Weighted clusters for the SU(3) Heisenberg model on a bond-depleted triangular lattice, J = (1, 1, 1, 1)

SU(3) spins, each with three colours, sit on an infinite triangular lattice with 2/9 of its bonds removed. Its 2D cell has three sites (A1, A2, B), and B(1,−1) is B shifted by (1,−1) cells. Each cell's seven bonds form four symmetry classes:
class 1, J₁ = 1: A1–B(1,−1), A2–B (making three-site paths)
class 2, J₂ = 1: A1–A2(−1,0) (making dimers)
class 3, J₃ = 1: A1–A2, A1–A2(0,−1) (making chains)
class 4, J₄ = 1: A1–B, A2–B(1,0) (making three-site paths)
H = Σ J Pᵢⱼ counts each bond once. Pᵢⱼ swaps two sites' colours. Bound the ground-state energy per site, e.

Bounds are rounded outwards (lower ones down, upper ones up). Unless stated otherwise, gaps and percentages come from the printed numbers.

Let p₁, p₂, p₃, p₄ be the means of ⟨P⟩ over each class. Then e = (2/3)p₁ + (1/3)p₂ + (2/3)p₃ + (2/3)p₄. The contents of Young diagrams with at most three rows show 2p₁ + 2p₄ ≥ −2 on a four-arm star (B, A1, A2, A2(−1,0), A1(−1,1)) and p₁ + p₂ + 2p₃ + p₄ ≥ −2 on a five-arm star (A1, A2, B, A2(−1,0), A2(0,−1), B(1,−1)). Multiplying by 1/6 and 1/3 and summing gives e ≥ −1.0000.

Any state bounds e from above. These repeat a unit along the given cell vectors, perhaps with commuting or disjoint gates on top, so that interval arithmetic can evaluate them on the infinite lattice.
optimized unit | repeated by | e ≤
three unentangled spins | (1,0) (0,1) | 10⁻⁶
one 9-site and one 6-site cluster | (2,−3) (1,1) | −0.5754
one 9-site and one 6-site cluster joined by five 3-site gates | (2,−1) (1,−3) | −0.6484

For Anderson's cluster bound, spread one cell's total couplings, 2 for p₁, 1 for p₂, 2 for p₃ and 2 for p₄, over the matching terms in a cluster, to make an operator W. Averaged over its symmetry copies, ⟨W⟩ = 3e in the ground state, so e ≥ λ/3 for its lowest eigenvalue λ. The weights can be tuned, and other terms added with weights that cancel over equivalent places, since neither changes that average. These are five of 38 clusters tried with tuned weights, each the best trade-off of bound and simplicity in its size range, except IV, picked as a weaker contrast:
I, A1 with its five neighbours: A1, A2, B, A2(−1,0), B(1,−1), A2(0,−1)
II, A1 with its five neighbours and two further sites: A1, A2, B, A2(−1,0), B(1,−1), A2(0,−1), A1(−1,1), A1(1,−1)
III, A1 with its five neighbours and three further sites: A1, A2, B, A2(−1,0), B(1,−1), A2(0,−1), A1(−1,1), A1(1,−1), B(0,−1)
IV, a class-2 bond with five of its seven neighbours and two further sites: A1, A2(−1,0), B, A2, A1(−1,1), A1(−1,0), A2(0,−1), A1(1,−1), A2(−2,0)
V, A1 with its five neighbours and five further sites: A1, A2, B, A2(−1,0), B(1,−1), A2(0,−1), B(0,−1), A1(−1,0), A1(0,−1), A1(−1,1), A1(1,−1)

The table has certified lower bounds on e, with the number of free weights in brackets. The gap is from a row's best bound to the best trial state's energy, relative to 1.4262, that state's depth below the infinite-temperature energy 7/9.
cluster | sites | bonds by class | equal weights | tuned weights | added pair terms | added three-site terms | gap | seconds
I | 6 | 2+1+2+3 | −1.1604 | −0.9999 (4) | none free | −0.9992 (5) | 25% | 0.2
II | 8 | 3+2+3+4 | −1.2299 | −0.9573 (8) | −0.9402 (10) | −0.9298 (18) | 20% | 0.6
III | 9 | 4+2+3+4 | −1.1607 | −0.9486 (9) | −0.9356 (16) | −0.9190 (34) | 19% | 2
IV | 9 | 2+3+4+2 | −1.2596 | −1.1309 (2) | −1.0219 (4) | −1.0216 (5) | 26% | 0.7
V | 11 | 5+2+5+5 | −1.1156 | −0.9274 (13) | −0.8952 (30) | not run | 17% | 15
On V, tuned weights close 40% of the gap from −1.1156 and added pair terms 6.9%. The 8 sites of II beat the 9 of IV by 0.0918.

Number the sites of V from 1 to 11. Each row's terms share its weight evenly.
for | terms | equal weight | mean in a ground state of that W | tuned weight
p₁ | 1–5 | 0.4 | 0.042 | 0.92
p₁ | 2–3 | 0.4 | −0.739 | 0.22
p₁ | 3–10 | 0.4 | −0.453 | 0.49
p₁ | 6–7 | 0.4 | −0.164 | 0.35
p₁ | 7–8 | 0.4 | −0.546 | 0.02
p₂ | 1–4 | 0.5 | −0.119 | 0.64
p₂ | 6–11 | 0.5 | −0.655 | 0.36
p₃ | 1–2 | 0.4 | −0.733 | 0.55
p₃ | 1–6 | 0.4 | 0.003 | 1.02
p₃ | 4–8 | 0.4 | −0.596 | 0.05
p₃ | 4–10 | 0.4 | −0.743 | 0.1
p₃ | 6–9 | 0.4 | −0.292 | 0.28
p₄ | 1–3 | 0.4 | −0.528 | 1.08
p₄ | 3–4 | 0.4 | −0.139 | 0.27
p₄ | 5–6 | 0.4 | −0.686 | 0.29
p₄ | 5–11 | 0.4 | −0.905 | 0.35
p₄ | 7–9 | 0.4 | −0.921 | 0.01
Equal weights let p₄ be −0.921 on 7–9 but −0.139 on the equivalent 3–4. Tuning gives these two terms the weights 0.010 and 0.27, and both means become −0.497 in a mixture of the tuned W's lowest states. For the Young diagrams [4,4,3], [5,3,3], [5,4,2], [6,3,2], [7,2,2], W's lowest levels are −2.7826, −2.7821, −2.7521, −2.7202, −2.6336, and no other sector goes below the least of them. With these rounded weights, interval Cholesky factorization proves W ≥ −2.7826, so e ≥ −0.9276. The table's −0.9274 comes from a separate certificate, with the weights tuned to seven decimals.

That optimum still tells apart operators that the lattice makes equivalent. Added terms equalize the sets (a), (b) and (c) in turn, each the best of up to four tried, using six of the 17 further free weights.
set | added terms | mean just before its turn | weight
(a) | P on 2–10 | −0.118 | −0.087
(a) | P on 6–8 | 0.310 | 0.087
(b) | P on 1–7 | 0.477 | 0.043
(b) | P on 2–5 | 0.040 | −0.022
(b) | P on 4–7 | −0.071 | −0.021
(c) | P on 1–10 | 0.720 | −0.378
(c) | P on 1–11 | 0.798 | 0.061
(c) | P on 2–4 | 0.917 | 0.294
(c) | P on 8–9 | 0.828 | 0.023
The 17 earlier weights are now 0.882, 0.37, 0.351, 0.349, 0.048, 0.607, 0.393, 0.603, 1.042, 0.033, −0.023, 0.345, 0.933, 0.382, 0.326, 0.329, 0.03. With this rounding, W ≥ −2.7033, so e ≥ −0.9011, a gain of 0.0265. With unrounded weights, the three steps bring 20.3%, 25.3% and 54.4% of the gain. The table's −0.8952 comes from a separate certificate, with all 30 free weights tuned to seven decimals.

The best lower bound is the table's entry for V with added pair terms, whose certificate isn't printed. So −0.8952 ≤ e ≤ −0.6484, which is 0.6484 to 0.8952 below the unentangled state's 0. Diagonalizing 9 sites with periods (1,1) (1,−2) gives an uncertified −0.9112, which the lower bound rules out for the infinite lattice.
uncertified mean | optimum of cluster V | best trial state | difference × coefficient in e
p₁ | −0.3874 | −0.0539 | 0.2223
p₂ | −0.2598 | −0.2432 | 0.0055
p₃ | −0.3270 | −0.1881 | 0.0926
p₄ | −0.4984 | −0.6090 | −0.0737
The last column adds up to 0.2467, which differs from cluster V's gap of 0.2468 owing to rounding.

Retuning cluster III, without added terms, at other values of J₄ gives these bounds, beside its uncertified means:
J₄ | e ≥ | p₁ | p₂ | p₃ | p₄
0.25 | −0.9020 | −0.88 | −0.60 | −0.22 | 0.19
0.5 | −0.8825 | −0.82 | −0.48 | −0.29 | 0.04
0.75 | −0.8926 | −0.68 | −0.33 | −0.36 | −0.18
1.25 | −1.0458 | −0.26 | −0.29 | −0.35 | −0.65
1.5 | −1.1612 | −0.16 | −0.38 | −0.30 | −0.73
2 | −1.4244 | 0.01 | −0.55 | −0.19 | −0.84
Used as a trial state at another J₄, the original ground state has energy e + ((2/3)p₄)(J₄ − 1), which can't be below that row's bound. Since e ≤ −0.6484, J₄ = 0.25 gives p₄ ≤ (−0.9020 + 0.6484)/(−0.5) ≤ 0.508.